Raising a lower bound a few Pauli strings at a time: one C–C σ bond and two C–H σ bonds of methyloxirane

Methyloxirane (C₃H₆O, SMILES CC1CO1, with its heavy atoms numbered from the left). Bond lengths in Å: C1–C2 1.51; C1–H6, C1–H7 1.09. We keep 6 electrons in 8 localized RHF/6-31G orbitals, and freeze the other 26. Filled in the mean field: 1 = σ(C1–C2), 2 = σ(C1–H7), 3 = σ(C1–H6). Empty: 4 = σ*(C1–C2), 5 = σ*(C1–H7), 6 = σ*(C1–H6), 7 = outer σ(C1–H6), 8 = outer σ(C1–H7). Outer orbitals lie beyond the valence shells.

We keep only the states in which each of the orbital pairs (1, 4), (2, 5) and (3, 6) holds one up and one down electron. Orbitals 7 and 8 stay empty. Each electron is then a qubit, which is 0 in the first orbital of its pair and 1 in the second. Qubits 1, 2 and 3 are the pairs' up electrons, and 4, 5 and 6 their down electrons. Leaving out states can only raise the energy, so a lower bound for these qubits is not one for the whole active space. In Pauli strings, with rounded coefficients in millihartree and without its constant or any very small terms, H is defined as the average of this sum and its image under the exchange of qubits 1 ↔ 4, 2 ↔ 5 and 3 ↔ 6:
29 X1 − 930 Z1 + 14 X2 − 855 Z2 + 13 X3 − 858 Z3 + 50 X1X2 − 5 X1Z2 − 5 Z1X2 + 50 X1X3 − 4 X1Z3 − 5 Z1X3 + 153 X1X4 − 9 X1Z4 + 14 Z1Z4 + 80 X1X5 − 7 X1Z5 − 7 Z1X5 + 79 X1X6 − 6 X1Z6 − 8 Z1X6 + 50 X2X3 − 5 X2Z3 − 5 Z2X3 + 157 X2X5 + 8 X2Z5 + 13 Z2Z5 + 82 X2X6 − 5 X2Z6 − 5 Z2X6 + 158 X3X6 + 9 X3Z6 + 13 Z3Z6

E₀ is the lowest eigenvalue of this H. Its energy is linear in the moments, the expectation values of Pauli strings. As H is real, we can take the state to be real, so that strings with an odd number of Y's have moment zero. We also average the state over the exchange, so that a string and its image have the same moment. Minimizing ⟨H⟩ over all values of the moments that meet a chosen set of necessary conditions is a semidefinite program, and gives a lower bound (the moment or sum-of-squares hierarchy, or bootstrap).

The conditions that we impose are:
- Box bounds: every moment is within ±1.
- The square O†O has ⟨O†O⟩ ≥ 0 for every real combination O of the operators in a chosen basis, so that their moment matrix ⟨A†B⟩ is positive semidefinite. The basis can hold 1 and any string on one or two qubits, times i if it has an odd number of Y's. Products follow from X² = Y² = Z² = 1, XY = iZ, YZ = iX and ZX = iY. A moment enters the program when it first appears in H or in a condition, so a larger basis can bring new unknowns. So we test a candidate on the known part of its matrix, leaving out the operators whose products with it are new moments.

This H is small enough to diagonalize, so we do that first. To make a trial state, we take the main kets of the exact lowest state, and optimize and round their amplitudes. This trial state, which we don't normalize, gives an upper bound. Its kets give the qubits in order, with Z = 1 on 0 and Z = −1 on 1.
ψ = 500|000000⟩ − 45|010010⟩ − 45|001001⟩ − 40|100100⟩ − 10|001010⟩ − 10|010001⟩ − 9|010100⟩ − 9|001100⟩ − 9|100010⟩ − 9|100001⟩ + 4|110110⟩ + 4|101101⟩ + 4|011011⟩ − 3|110000⟩ − 3|101000⟩ − 3|011000⟩ − 3|000110⟩ − 3|000101⟩ − 3|000011⟩ + |101110⟩ + |011110⟩ + |110101⟩ + |011101⟩ + |110011⟩ + |101011⟩
Its energy is U ≈ −2648.926, and its correlation energy, counted from its first ket, is 46. By the gap we mean U minus the lower bound, and by a gain or loss a rise or fall of the lower bound. We also use E₀ to judge our progress and decide when to stop.

We start with these operators in the basis:
Basis: 1
The bound is then −3691.

At each step we look for single operators or small groups that would rule out the current minimizer, and shortlist them, mainly by cheap estimates that use ψ. We try each candidate by solving again, and keep the one that raises the bound most per operator. Those that we show or work through are picked afterwards: the winner, and a sample that favours large gains and violations. Choices are made before rounding, and ties or very near ties are broken arbitrarily. Gains, losses and computed bounds follow from the rounded gaps, so a very small gain or loss shows as zero. Moments, matrix entries, weights and other diagnostics are each rounded from unrounded values, so they can disagree in the last digits, or show as zero when small. Numbers are computed in floating point unless they are called proved. Proved bounds are rounded outwards, and the windows between them come from the printed numbers, as do percentages. By the minimizer we mean the optimal moments, taken near their analytic centre if they aren't unique.

Step 1. The gap is 1042. We try 12 candidates, and show 4.
The off-diagonal moments that lower the minimizer's energy most, relative to ψ, are ⟨X3X6⟩ = −1 (−0.18 in ψ; coefficient 158 in ⟨H⟩, counting every term with this moment), ⟨X2X5⟩ = −1 (−0.18 in ψ; coefficient 157 in ⟨H⟩), ⟨X1X4⟩ = −1 (−0.16 in ψ; coefficient 153 in ⟨H⟩) and ⟨X2X6⟩ = −1 (−0.04 in ψ; coefficient 82 in ⟨H⟩).
Gains from some candidates: X1, X1X3 and X1Z4 → 44; X1X2 and X1X5 → 100; X2X3 and X2X5 → 100; X2X6 and X3X6 → 100.
A larger group can help where its members can't. So when progress is slow, we may also add many of a block's operators at once, and repeatedly drop those that the certificate needs least. Of the groups along the way that are small enough for one step (never over 14) and keep over 15% of the gain that the pruning starts with, we take the one that gains most per operator. Blocks that lack fewer than four operators are left out. A dash means that the operators added gain too little to be worth pruning, or that pruning left no such group. The pruning starts from only 40 of the missing operators.
missing operators | gain from all | group left by pruning | its gain | per operator
153 | 1042 | Z2, Z4, X1X4, X2X3, X2X4, X2X5, X2X6 | 626 | 89
We keep Z2, Z4, X1X4, X2X3, X2X4, X2X5 and X2X6.

In tables, O combines the new operators, and perhaps some already in the basis, so that its square has a negative average at the minimizer.

Step 2, showing only what we keep:
step | gap | add | O | ⟨O†O⟩ | in ψ | gain
2 | 416 | iX2Y3 | X2X3 + 0.7 iX2Y3 + 0.7 X2X6 | −0.82 | 0.36 | 138

The dual solution is a certificate: it writes ⟨H⟩ as the bound plus nonnegative terms, such as weighted squares. A term's slack is its value in ψ, so the slacks add up to the gap and show where the bound, or ψ, falls short. In a tight certificate, an operator's square can therefore have a large weight only if the operator nearly annihilates ψ. A certificate's split into squares isn't unique, so squares that we quote in different places can come from different splits.

Step 3. The gap is 278.1. We try 29 candidates, and show 10.
Terms with most slack, taking at most one from each block: the square of X2X4 + 0.8 X2X6 + 0.73 X2X5 + 0.62 X2X3 + … with weight 26 has 47; 29(1 + ⟨X1⟩) has 29.
(a) The minimizer has ⟨X2⟩ = −1 (0.00 in ψ; coefficient 14 in ⟨H⟩), ⟨X2Z3⟩ = 1 (0.00 in ψ; coefficient −5 in ⟨H⟩) and ⟨Z3⟩ = 0.99. For O = X3 + X2X3 + iX2Y3,
⟨O†O⟩ = 3 + 2⟨X2⟩ − 2⟨X2Z3⟩ − 2⟨Z3⟩ = 3.00 − 2.00 − 2.00 − 1.98 = −2.98, against 1.0 in ψ.
Adding X3 would bring in 4 new moments, and constrain ⟨X2⟩, ⟨X3⟩, ⟨Z1X6⟩, ⟨X2Z3⟩ and ⟨Z2X3⟩, whose box-bound terms have slack 14 + 13 + 8 + 5 + 5 = 45. It gains 35.7.
(b) The minimizer has ⟨Z1X5⟩ = 1 (0.00 in ψ; coefficient −7 in ⟨H⟩) and ⟨Z1⟩ = 0.99. For O = X2 − Z4 + 1,
⟨O†O⟩ = 3 − 2⟨Z1X5⟩ + 2⟨X2⟩ − 2⟨Z1⟩ = 3.00 − 2.00 − 2.00 − 1.98 = −2.98, against 1.0 in ψ.
Adding X2 would bring in the new moment ⟨X1X2X4⟩, and constrain ⟨X1⟩, ⟨X2⟩, ⟨X3⟩ and ⟨Z1X5⟩, whose box-bound terms have slack 29 + 14 + 13 + 7 = 63. It gains 53.1.
Gains from other candidates: Z1 and Z1X4 → 65.4; X2 and Z1X2 → 84.8; X2, Z1X2 and X2Z4 → 117.4; iY2 → 28.3; iY4 → 34.0; X6 → 22.4; Z1Z4 → 27.5; Z2X4 → 33.7.
We keep X2.

Step 4. The gap is 225.0. We try 30 candidates, and show 7.
(a) The minimizer has ⟨X1Z6⟩ = 1 (0.00 in ψ; coefficient −6 in ⟨H⟩), ⟨X2Z6⟩ = 1 (0.00 in ψ; coefficient −5 in ⟨H⟩) and ⟨X1X2⟩ = −0.58 (−0.01 in ψ; coefficient 50 in ⟨H⟩). For O = X2Z3 − 0.9 X2X4 − 0.9 X2X5,
⟨O†O⟩ = 2.62 − 1.8⟨X1Z6⟩ − 1.8⟨X2Z6⟩ + 1.62⟨X1X2⟩ = 2.62 − 1.80 − 1.80 − 0.94 = −1.92, against 2.6 in ψ.
Adding X2Z3 would bring in the new moments ⟨Z1X5Z6⟩ and ⟨X1X2Z3X4⟩, and constrain ⟨X3Z6⟩, ⟨X1Z6⟩, ⟨X2Z3⟩ and ⟨X2Z6⟩, whose box-bound terms have slack 9 + 6 + 5 + 5 = 25. It gains 28.0.
(b) The minimizer has ⟨X1X3⟩ = −0.62 (−0.01 in ψ; coefficient 50 in ⟨H⟩), ⟨Z1⟩ = 0.99 and ⟨X2X3⟩ = −0.01. For O = X2X4 + 0.8 iX2Y4 + 0.5 X2X6 + 0.4 X2X5,
⟨O†O⟩ = 2.05 − 1.6⟨Z1⟩ + ⟨X1X3⟩ + 0.8⟨X1X2⟩ + 0.4⟨X2X3⟩ = 2.05 − 1.58 − 0.62 − 0.46 + 0.00 = −0.61, against 0.46 in ψ.
Adding iX2Y4 would bring in the new moments ⟨Y1Y5⟩, ⟨Y1Y6⟩ and ⟨X1X2Z4⟩. It gains 45.9.
Gains from other candidates: X3 → 16.0; Z1X2 → 31.7; X2Z5 → 25.2; iY2Z5 → 8.9; Z2Z5 → 25.7.
We keep iX2Y4. To see why iX2Y4 and X2X4 go together, note that iX2Y4|000000⟩ = −X2X4|000000⟩. So this ket of ψ is annihilated by iX2Y4 + X2X4. Its square averages to 0.028 in ψ, against 1.0 for iX2Y4 alone. The new certificate has iX2Y4 in the square of X2X4 + 0.97 iX2Y4 + 0.15 X2X6 + 0.13 X2X5 + …, with weight 128.

Step 5. The gap is 179.1. We try 29 candidates, and show 7.
Terms with most slack: 14(1 + ⟨Z1Z4⟩) has 28; 13(1 + ⟨Z2Z5⟩) has 26; 13(1 + ⟨Z3Z6⟩) has 26.
Off the diagonal, the energy is lowered most by ⟨X1X4⟩ = −0.22 (−0.16 in ψ; coefficient 153 in ⟨H⟩), ⟨X1Z4⟩ = 1 (0.00 in ψ; coefficient −9 in ⟨H⟩) and ⟨X3Z6⟩ = −1 (0.00 in ψ; coefficient 9 in ⟨H⟩).
The minimizer has ⟨Z1X3⟩ = 1 (0.00 in ψ; coefficient −5 in ⟨H⟩), ⟨X1Z4⟩ = 1 (0.00 in ψ; coefficient −9 in ⟨H⟩), ⟨Z1X6⟩ = 1 (0.00 in ψ; coefficient −8 in ⟨H⟩), ⟨X1X3⟩ = −0.14, ⟨X1X6⟩ = −0.04 and ⟨X3X6⟩ = −0.17. For O = Z1X2 − 0.6 X2X3 − 0.6 X2X4 − 0.6 X2X6,
⟨O†O⟩ = 2.08 − 1.2⟨Z1X3⟩ − 1.2⟨X1Z4⟩ − 1.2⟨Z1X6⟩ + 0.72⟨X1X6⟩ + 0.72⟨X3X6⟩ + 0.72⟨X1X3⟩ = 2.08 (diagonal) − 3.85 (cross terms) = −1.77, against 1.9 in ψ.
Adding Z1X2 would bring in the new moment ⟨Z1X2Z4⟩, and constrain ⟨X1Z4⟩, ⟨Z1X6⟩, ⟨Z1X2⟩ and ⟨Z1X3⟩, whose box-bound terms have slack 9 + 8 + 5 + 5 = 27. It gains 27.7.
Other candidates:
add | O | ⟨O†O⟩ | in ψ | gain
iY2 | iY2 + 0.6 X2X3 + 0.6 X2X4 + 0.6 X2X6 | −1.8 | 1.9 | 25.8
iY2, X2Z5 | iY2 − X2Z5 + 0.8 X2X3 + 0.8 X2X6 | −5.3 | 5.0 | 57.1
X3, Z5 | Z2 − X3 + Z5 | −3.0 | 5.0 | 54.1
Z5 | Z2 + Z5 − 1 | −2.9 | 1.1 | 33.6
X2Z5 | X2Z5 − 0.6 X2X3 − 0.6 X2X4 − 0.6 X2X6 | −1.8 | 1.9 | 22.7
Z2Z5 | Z2 − Z2Z5 − 1 | −2.9 | 1.1 | 25.1
We keep Z5. Note that Z5|000000⟩ = |000000⟩. So this ket of ψ is annihilated by Z5 − 1. Its square averages to 0.035 in ψ, against 1.0 for Z5 alone. The new certificate has Z5 in the square of Z5 − 0.22 X2X5 + 0.11 X2 − 1.21 + …, with weight 37, and its cross terms with Z5 supply all of the coefficient 8 of ⟨X2Z5⟩ in ⟨H⟩.

Step 6. The gap is 145.5. We try 29 candidates, and show 9.
(a) The minimizer has ⟨Z1Z4⟩ = −1 (1.00 in ψ) and ⟨Z1⟩ = 0.97. For O = Z4 − Z1Z4 − 1,
⟨O†O⟩ = 3 − 4⟨Z1⟩ + 2⟨Z1Z4⟩ = 3.00 − 3.88 − 2.00 = −2.88, against 1.1 in ψ.
Adding Z1Z4 would bring in 7 new moments, and constrain ⟨Z1Z4⟩, whose box-bound term has slack 28. It gains 26.5.
(b) For O = Z1 + Z4 − 1,
⟨O†O⟩ = 3 + 2⟨Z1Z4⟩ − 4⟨Z1⟩ = 3.00 − 2.00 − 3.88 = −2.88, against 1.1 in ψ.
Adding Z1 would bring in the new moments ⟨Z1X2X4⟩, ⟨Z1X2X3⟩ and ⟨Z1X2X6⟩, and constrain ⟨Z1Z4⟩ and ⟨Z1X2⟩, whose box-bound terms have slack 28 + 5 = 33. It gains 32.0.
Gains from other candidates: X3 → 20.5; Z1X2 → 27.6; Z1X2 and X2Z4 → 55.7; iZ1Y2 → 6.0; Z1X4 → 9.4; X2Z4 → 19.2; iZ3Y4 → 7.5.
We keep Z1. Note that Z1|000000⟩ = Z5|000000⟩. So this ket of ψ is annihilated by Z1 − Z5. Its square averages to 0.060 in ψ, against 1.0 for Z1 alone. The new certificate has Z1 in the square of Z5 − 0.55 Z1 − 0.32 Z4 + 0.12 X2 + …, with weight 39, and its cross terms with Z1 supply all of the coefficient −5 of ⟨Z1X2⟩ in ⟨H⟩.

Step 7. The gap is 113.5. We try 30 candidates, and show 11.
Terms with most slack: 13(1 + ⟨Z3Z6⟩) has 26; the square of X2X4 + 0.94 iX2Y4 + 0.35 X2X3 + 0.29 + … with weight 126 has 9.
(a) The minimizer has ⟨X2Z3⟩ = 1 (0.00 in ψ; coefficient −5 in ⟨H⟩), ⟨X2Z6⟩ = 1 (0.00 in ψ; coefficient −5 in ⟨H⟩) and ⟨X2X5⟩ = −0.17. For O = X2Z3 − 0.8 X2X5 − 0.8,
⟨O†O⟩ = 2.28 − 1.6⟨X2Z6⟩ − 1.6⟨X2Z3⟩ + 1.28⟨X2X5⟩ = 2.28 − 1.60 − 1.60 − 0.22 = −1.14, against 2.1 in ψ.
Adding X2Z3 would bring in 4 new moments, and constrain ⟨X3Z6⟩, ⟨X1Z6⟩, ⟨X2Z3⟩ and ⟨X2Z6⟩, whose box-bound terms have slack 9 + 6 + 5 + 5 = 25. It gains 24.4.
(b) The minimizer has ⟨Z1X3⟩ = 1 (0.00 in ψ; coefficient −5 in ⟨H⟩), ⟨X2⟩ = 0.00, ⟨Z3⟩ = 0.98 and ⟨Z1X2X3⟩ = 0.02. For O = X3 + iX2Y3 − 0.6 Z1 + 0.6 X2X3,
⟨O†O⟩ = 2.72 − 2⟨X2Z3⟩ − 1.2⟨Z1X3⟩ + 1.2⟨X2⟩ − 1.2⟨Z3⟩ − 0.72⟨Z1X2X3⟩ = 2.72 − 2.00 − 1.20 + 0.00 − 1.18 − 0.01 = −1.67, against 1.5 in ψ.
Adding X3 would bring in 4 new moments, and constrain ⟨Z1X6⟩, ⟨Z1X3⟩, ⟨X2Z3⟩, ⟨Z2X3⟩ and ⟨Z2X6⟩, whose box-bound terms have slack 8 + 5 + 5 + 5 + 5 = 28. It gains 25.1.
Gains from other candidates: iY2 → 19.6; X3, iY3 and iY3Z6 → 57.1; X4 → 20.7; X1X2, X2Z3 and X2Z6 → 65.8; X1Z2 → 8.5; X1Z5 → 9.8; X2Z6 → 22.5; Z3X4 → 9.9; iZ3Y4 → 7.6.
We keep X3.

Step 8. The gap is 88.4. We try 30 candidates, and show 9.
Off the diagonal, the energy is lowered most by ⟨X1X4⟩ = −0.23 (−0.16 in ψ; coefficient 153 in ⟨H⟩), ⟨X1Z4⟩ = 1 (0.00 in ψ; coefficient −9 in ⟨H⟩), ⟨X3Z6⟩ = −1 (0.00 in ψ; coefficient 9 in ⟨H⟩) and ⟨X1X3⟩ = −0.17 (−0.01 in ψ; coefficient 50 in ⟨H⟩).
add | O | ⟨O†O⟩ | in ψ | gain
X1 | Z2 − 0.7 X1 − 0.7 | −0.90 | 0.60 | 22.4
Z6 | Z6 − 0.7 X2 + 0.7 X3 | −0.82 | 2.0 | 12.2
Z6, Z3Z6 | Z6 − Z3Z6 − 1 | −2.9 | 1.1 | 38.0
iY1Z4 | Z1 − 0.7 Z4 − 0.7 iY1Z4 | −0.82 | 0.58 | 8.7
X2Z3 | X2Z3 − 0.6 X2 − 0.6 X2X4 − 0.6 X2X5 | −1.7 | 0.90 | 20.1
X2Z3, X2Z6 | X2Z3 + X2Z6 − 0.8 X2 − 0.8 X2X4 | −5.2 | 2.1 | 50.0
X2Z6 | X2Z6 − 0.6 X2 − 0.6 X2X4 − 0.6 | −1.6 | 0.88 | 18.5
X4Z5 | X4Z5 − 0.8 X1X4 − 0.8 | −1.2 | 2.1 | 7.9
X4Z6 | X4Z6 − 0.6 X1X4 − 0.6 X2X4 − 0.6 | −1.8 | 1.9 | 8.9
We keep X2Z3 and X2Z6. Note that X2Z3|000000⟩ = X2|000000⟩. So this ket of ψ is annihilated by X2Z3 − X2. Its square averages to 0.035 in ψ, against 1.0 for X2Z3 alone. The new certificate has X2Z3 in the square of X2 − 0.5 X2Z3 − 0.5 X2Z6 + 0.23 X2X4 + …, with weight 26, and its cross terms with X2Z3 supply all of the coefficient −6 of ⟨X1Z6⟩ in ⟨H⟩.

Step 9. The gap is 38.4. We try 29 candidates, and show 9.
Terms with most slack: 9.0(1 − ⟨X1Z4⟩) has 9; the square of X2X4 + 0.94 iX2Y4 + 0.37 X2X3 + 0.32 + … with weight 113 has 9.
Off the diagonal, the energy is lowered most by ⟨X1X4⟩ = −0.23 (−0.16 in ψ; coefficient 153 in ⟨H⟩), ⟨X1Z4⟩ = 1 (0.00 in ψ; coefficient −9 in ⟨H⟩) and ⟨X1X3⟩ = −0.17 (−0.01 in ψ; coefficient 50 in ⟨H⟩).
add | O | ⟨O†O⟩ | in ψ | gain
X1 | Z2 − 0.7 X1 − 0.7 | −0.86 | 0.60 | 21.9
iY3 | X3 + 0.7 iY3 − 0.7 X2X5 | −0.72 | 0.60 | 2.4
X4 | Z2 − 0.7 X4 − 0.7 | −0.86 | 0.60 | 20.4
X5 | X5 − 0.8 X2X6 − 0.6 X1X4 − 0.6 X2X3 | −1.6 | 2.2 | 2.1
X1Z2 | X1Z2 − 0.8 X1X4 − 0.8 | −1.2 | 2.1 | 8.4
Z1X2 | Z1X2 − 0.7 X2 − 0.7 X2X4 | −0.85 | 0.60 | 12.9
iY1Z5 | Z1 − 0.7 Z4 − 0.7 iY1Z5 | −0.82 | 0.58 | 6.8
iY2X4 | iY2X4 + 0.7 X2 + 0.7 X2X4 | −0.86 | 0.60 | 7.8
iY2Z4 | iX2Y4 + 0.7 X2X4 + 0.7 iY2Z4 | −0.78 | 0.60 | 8.7
We keep X1. The new certificate has X1 in the square of Z4 + 0.78 Z5 − 0.21 X1 − 2.03 + …, with weight 21, and its cross terms with X1 supply all of the coefficient −9 of ⟨X1Z4⟩ in ⟨H⟩.

If a square averages to −v at the minimizer, forcing it up to zero should raise the bound by about kv²/2, where k is its stiffness. A new operator often gains more than that, since it allows other squares too. One extra solve gives the stiffness of every square: 1/k = gᵀ(∇²Φ)⁻¹g, where g is the gradient of that average with respect to the independent moments, and Φ = −μ Σ log det is the interior-point solver's barrier, summed over the blocks and scalar inequalities, at the central path's point with μ = gap/200. These estimates can be a poor guide, so we leave them out at steps where box bounds account for much of the gap, and out of a step's table, or its set of worked examples, if that has an estimate far above the gap.

Step 10. The gap is 16.46. We try 29 candidates, and show 11.
Terms with most slack: the square of X2X4 + 0.93 iX2Y4 + 0.47 X2X3 + 0.39 iX2Y3 + … with weight 102 has 7.8.
(a) The minimizer has ⟨X1X3⟩ = −0.163 (−0.01 in ψ; coefficient 50 in ⟨H⟩), ⟨X1X4⟩ = −0.216 (−0.16 in ψ; coefficient 153 in ⟨H⟩), ⟨Z1⟩ = 0.975 and ⟨X1X6⟩ = −0.04. For O = X2X4 + iX2Y4 + 0.2 X1X2 + 0.2 X2X6,
⟨O†O⟩ = 2.08 − 2⟨Z1⟩ + 0.4⟨X1X4⟩ + 0.4⟨X1X3⟩ + 0.08⟨X1X6⟩ = 2.080 − 1.950 − 0.086 − 0.065 − 0.003 = −0.024, against 0.040 in ψ.
Adding X1X2 would bring in the new moment ⟨X1X2Z5⟩, and give the enlarged matrix the lowest eigenvalue −0.057, whose eigenvector's square has stiffness 2000, which suggests a gain of 3.2. It gains 9.43.
(b) The minimizer has ⟨X1X3X4⟩ = 0.94 (0.00 in ψ; coefficient 0 in ⟨H⟩). For O = X1X4 − 0.7 X3 + 0.7 iY1X4,
⟨O†O⟩ = 1.98 − 1.4⟨X1X3X4⟩ − 1.4⟨Z1⟩ = 1.98 − 1.32 − 1.37 = −0.71, against 0.60 in ψ.
Adding iY1X4 would bring in the new moments ⟨Y1Y4⟩ and ⟨Y1X2Y3X4⟩, and give eigenvalue −0.44 and stiffness 27, so we expect 2.6. It gains 3.28.
Gains from other candidates: iY3 → 2.98; X4 → 0.66; X5, iY5 and X1X2 → 12.59; X6 → 1.39; Z1X2 → 2.69; X2Z4 → 2.45; iX2Y5 → 3.12; X3Z4 → 2.06; iY3Z6 → 2.28.
We keep X1X2.

Step 11. The gap is 7.03. We try 29 candidates, and show 8.
Terms with most slack: the square of Z4 + 0.81 Z5 − 0.34 X3 − 1.97 + … with weight 14 has 3.5.
Off the diagonal, the energy is lowered most by ⟨X2X5⟩ = −0.194 (−0.177 in ψ; coefficient 157 in ⟨H⟩), ⟨X1X4⟩ = −0.172 (−0.158 in ψ; coefficient 153 in ⟨H⟩) and ⟨X3X6⟩ = −0.188 (−0.177 in ψ; coefficient 158 in ⟨H⟩).
add | lowest eigenvector of the enlarged matrix | eigenvalue −v | eigenvector's square in ψ | k | kv²/2 | gain
iY2 | 0.5 iY2 + 0.5 X2 + 0.4 X2X4 + 0.3 X2X3 + … | −0.13 | 0.044 | 960 | 8.1 | 3.03
iY3 | 0.7 X3 + 0.5 iY3 − 0.4 X1X4 − 0.2 X2X5 + … | −0.43 | 0.29 | 81 | 7.5 | 2.45
X5 | 0.6 X5 − 0.5 X2X4 − 0.4 X2X3 − 0.3 X1X2 + … | −0.70 | 0.49 | 41 | 10 | 2.68
X6 | 0.5 X6 − 0.5 X1X4 + 0.5 X3 − 0.3 X2X5 + … | −0.58 | 0.89 | 17 | 2.9 | 1.28
iY1Z4 | 0.7 X1 + 0.5 iY1Z4 − 0.5 X2X5 + 0.1 X3 + … | −0.34 | 0.33 | 23 | 1.3 | 1.23
X2Z4 | 0.5 X2Z4 − 0.5 X2X3 − 0.5 X2 − 0.4 iX2Y3 + … | −0.11 | 0.025 | 610 | 3.7 | 2.39
X2Z5 | 0.5 X2Z5 − 0.5 X2 − 0.4 X2X4 − 0.3 X2X3 + … | −0.14 | 0.024 | 570 | 5.6 | 2.46
iY2Z5 | 0.5 X2 + 0.5 iY2Z5 − 0.4 Z4 + 0.4 Z2 + … | −0.058 | 0.010 | 780 | 1.3 | 0.57
We keep iY2.

Step 12. The gap is 4.00. We try 29 candidates, and show 7.
Terms with most slack: the square of Z4 + 0.63 Z1 + 0.32 Z5 − 1.75 + … with weight 14 has 2.2.
Off the diagonal, the energy is lowered most by ⟨X1X4⟩ = −0.171 (−0.158 in ψ; coefficient 153 in ⟨H⟩), ⟨X3X6⟩ = −0.188 (−0.177 in ψ; coefficient 158 in ⟨H⟩) and ⟨Z1X6⟩ = 0.17 (0.00 in ψ; coefficient −8 in ⟨H⟩).
add | eigenvector | −v | in ψ | k | kv²/2 | gain
X6 | 0.6 X1X4 − 0.5 X6 − 0.5 X3 + 0.2 X1X2 + … | −0.53 | 0.91 | 11 | 1.5 | 0.88
X6, iX1Y4, iY1X4 | 0.7 X1X4 − 0.4 X6 − 0.4 X3 + 0.2 iX1Y4 + … | −0.85 | 0.35 | 23 | 8.3 | 2.09
iY1Z2 | 0.4 X1 + 0.4 Z5 + 0.4 iY1Z2 + 0.4 + … | −0.033 | 0.026 | 300 | 0.16 | 0.39
Z1X2 | 0.6 Z1X2 − 0.5 X2X3 − 0.4 iX2Y3 − 0.3 X2 + … | −0.13 | 0.039 | 1100 | 9.3 | 1.93
iY1X4 | 0.7 X1X4 + 0.5 iY1X4 − 0.5 X3 − 0.1 X2X6 + … | −0.41 | 0.30 | 88 | 7.4 | 1.68
X2Z4 | 0.6 X2Z4 − 0.5 X2X3 − 0.4 iX2Y3 − 0.3 X2 + … | −0.12 | 0.042 | 770 | 5.5 | 2.20
iY3Z5 | 0.7 X3 − 0.5 X1X4 + 0.5 iY3Z5 + 0.08 X2X6 + … | −0.37 | 0.34 | 50 | 3.4 | 1.42
We keep X2Z4.

Step 13. The gap is 1.796. We try 30 candidates, and show 13.
(a) The minimizer has ⟨X1X2X6⟩ = 0.80 (0.00 in ψ; coefficient 0 in ⟨H⟩) and ⟨Z1Z4⟩ = 0.99. For O = X1 + 0.8 iY1Z4 − 0.6 X2X6,
⟨O†O⟩ = 2 − 1.6⟨Z1Z4⟩ − 1.2⟨X1X2X6⟩ = 2.00 − 1.58 − 0.96 = −0.54, against 0.40 in ψ.
Adding iY1Z4 would bring in the new moments ⟨Y1X2Y4⟩, ⟨Y1Y2Z4⟩ and ⟨Y1X2Y3Z4⟩, and give eigenvalue −0.32 and stiffness 2.0, so we expect 0.10. It gains 0.175.
(b) The minimizer has ⟨Z3⟩ = 0.98. For O = X2X6 + 0.8 iX2Y6 − 0.6 X1,
⟨O†O⟩ = 2 − 1.6⟨Z3⟩ − 1.2⟨X1X2X6⟩ = 2.00 − 1.57 − 0.96 = −0.53, against 0.43 in ψ.
Adding iX2Y6 would bring in the new moments ⟨Y1Y3⟩, ⟨Y2Y6⟩ and ⟨Y3Y6⟩, and give eigenvalue −0.31 and stiffness 2.4, so we expect 0.12. It gains 0.432.
Gains from other candidates: iY3 → 0.259; iY4 and iY4Z5 → 0.186; Z1X2 → 0.236; Z1X3 → 0.212; iZ1Y3 → 0.181; X1X6 → 0.085; iX1Y6 → 0.148; iZ2Y4 and iY4Z5 → 0.176; X2Z5 → 0.373; iY3Z6 → 0.167; X4X5, iX4Y5 and iY4X5 → 0.262.
We keep iX2Y6. Note that iX2Y6|000000⟩ = −X2X6|000000⟩. So this ket of ψ is annihilated by iX2Y6 + X2X6. Its square averages to 0.035 in ψ, against 1.0 for iX2Y6 alone. The new certificate has iX2Y6 in the square of X2X6 + 0.98 iX2Y6 + 0.19 X2X3 + 0.05 X2 + …, with weight 188.

Step 14. The gap is 1.364. We try 30 candidates, and show 9.
(a) The minimizer has ⟨X1X2X4X5⟩ = 0.38 (0.03 in ψ; coefficient 0 in ⟨H⟩), ⟨X1X2X5⟩ = 0.25 (0.00 in ψ; coefficient 0 in ⟨H⟩), ⟨X1⟩ = 0.00 and ⟨Z2⟩ = 0.98. For O = X2X5 + 0.9 iY2X5 − 0.4 X1X4 − 0.2 X1,
⟨O†O⟩ = 2.01 − 1.8⟨Z2⟩ − 0.8⟨X1X2X4X5⟩ − 0.4⟨X1X2X5⟩ + 0.16⟨X1⟩ = 2.010 − 1.764 − 0.304 − 0.100 + 0.000 = −0.158, against 0.22 in ψ.
Adding iY2X5 would bring in the new moments ⟨Y2Y5⟩ and ⟨Z1X2Z5⟩, and give eigenvalue −0.10 and stiffness 2.7, so we expect 0.014. It gains 0.191.
(b) The minimizer has ⟨Z1⟩ = 0.986. For O = X2X4 + iX2Y4 − 0.2 X5,
⟨O†O⟩ = 2.04 − 2⟨Z1⟩ − 0.4⟨X1X2X5⟩ = 2.040 − 1.972 − 0.100 = −0.032, against 0.068 in ψ.
Adding X5 would bring in the new moment ⟨X2Z3X5⟩, and give eigenvalue −0.053 and stiffness 83, so we expect 0.12. It gains 0.152.
Gains from other candidates: X4 and iZ2Y4 → 0.121; iY1X2 → 0.184; Y1Y2 → 0.051; iY1Z4 → 0.163; X1Z5 → 0.098; iX2Y5 → 0.172; Z4Z5 → 0.012.
We keep iY2X5.

Step 15. The gap is 1.173. We try 30 candidates, and show 7.
Terms with most slack: the square of X2 − 0.51 X2Z3 − 0.51 X2Z6 − 0.36 iX2Y3 + … with weight 25 has 0.87.
Gains from some candidates: iY1, iY1Z6 and Z2X4 → 0.032; X5 → 0.022; Z1X2 → 0.051; iX1Y4 → 0.002; iY1X4 → 0.002; Z1X5 → 0.020; iX2Y5 → 0.034.
We again add many operators at once and prune them. The pruning starts from only 40 of the missing operators.
missing operators | gain from all | group left by pruning | its gain | per operator
132 | 1.136 | iY1, Z6, Z2X3 | 0.119 | 0.040
We keep Z1X2.

Step 16. The gap is 1.122. We try 48 candidates, and show 4.
Gains from some candidates: iY4 and iZ3Y4 → 0.002; iX1Y4 → 0.003; iY1X4 → 0.003; Y2Y5 → 0.026.
We again add many operators at once and prune them. The pruning starts from only 40 of the missing operators.
missing operators | gain from all | group left by pruning | its gain | per operator
131 | 1.085 | Z6, Z2X3 | 0.099 | 0.050
We keep Z6 and Z2X3.

With 24 operators added, the bound is −2649.949 and the gap is 1.023. We stop here to keep the program small.

Putting every allowed operator into the basis would leave a gap of 0.037.

To see which of the first 15 choices still matter, we take each out of the final basis in turn:
operators | gain when added | loss if removed now
Z2, Z4, X1X4, X2X3, X2X4, X2X5, X2X6 | 626 | 669
iX2Y3 | 138 | 0.121
X2 | 53.1 | 1.077
iX2Y4 | 45.9 | 2.74
Z5 | 33.6 | 26.01
Z1 | 32.0 | 0.759
X3 | 25.1 | 0.096
X2Z3, X2Z6 | 50.0 | 31.2
X1 | 21.9 | 0.533
X1X2 | 9.43 | 7.39
iY2 | 3.03 | 0.741
X2Z4 | 2.20 | 0.026
iX2Y6 | 0.432 | 0.113
iY2X5 | 0.191 | 0.202
Z1X2 | 0.051 | 0.050

The sum-of-squares certificate for the conditions that we chose, rounded to rational numbers and verified in exact arithmetic, proves E₀ ≥ −2649.949. These are some of its main squares:
weight | operator | slack
444 | X2X4 + 0.98 iX2Y4 + 0.16 X1X2 + 0.07 + … | 0.05
411 | Z2 + 0.2 iY2X5 − 0.04 X2 − 1.01 + … | 0.03
263 | X2X3 + 0.96 iX2Y3 + 0.29 X2X6 + 0.11 iX2Y6 + … | 0.08
144 | iX2Y6 + 0.98 X2X6 − 0.19 iX2Y3 + 0.04 X1X2 + … | 0.03
25 | X2 − 0.53 X2Z3 − 0.49 X2Z6 + 0.32 Z2X3 + … | 0.76
8.0 | Z4 + 0.87 Z1 − 0.38 Z5 − 1.52 + … | 0.04

With the trial state, we have proved −2649.949 ≤ E₀ ≤ −2648.925, a window of 1.024, or 2.2% of ψ's correlation energy. Our earlier diagonalization gave E₀ ≈ −2648.962, so the lower bound is off by 0.987 and the upper by 0.037.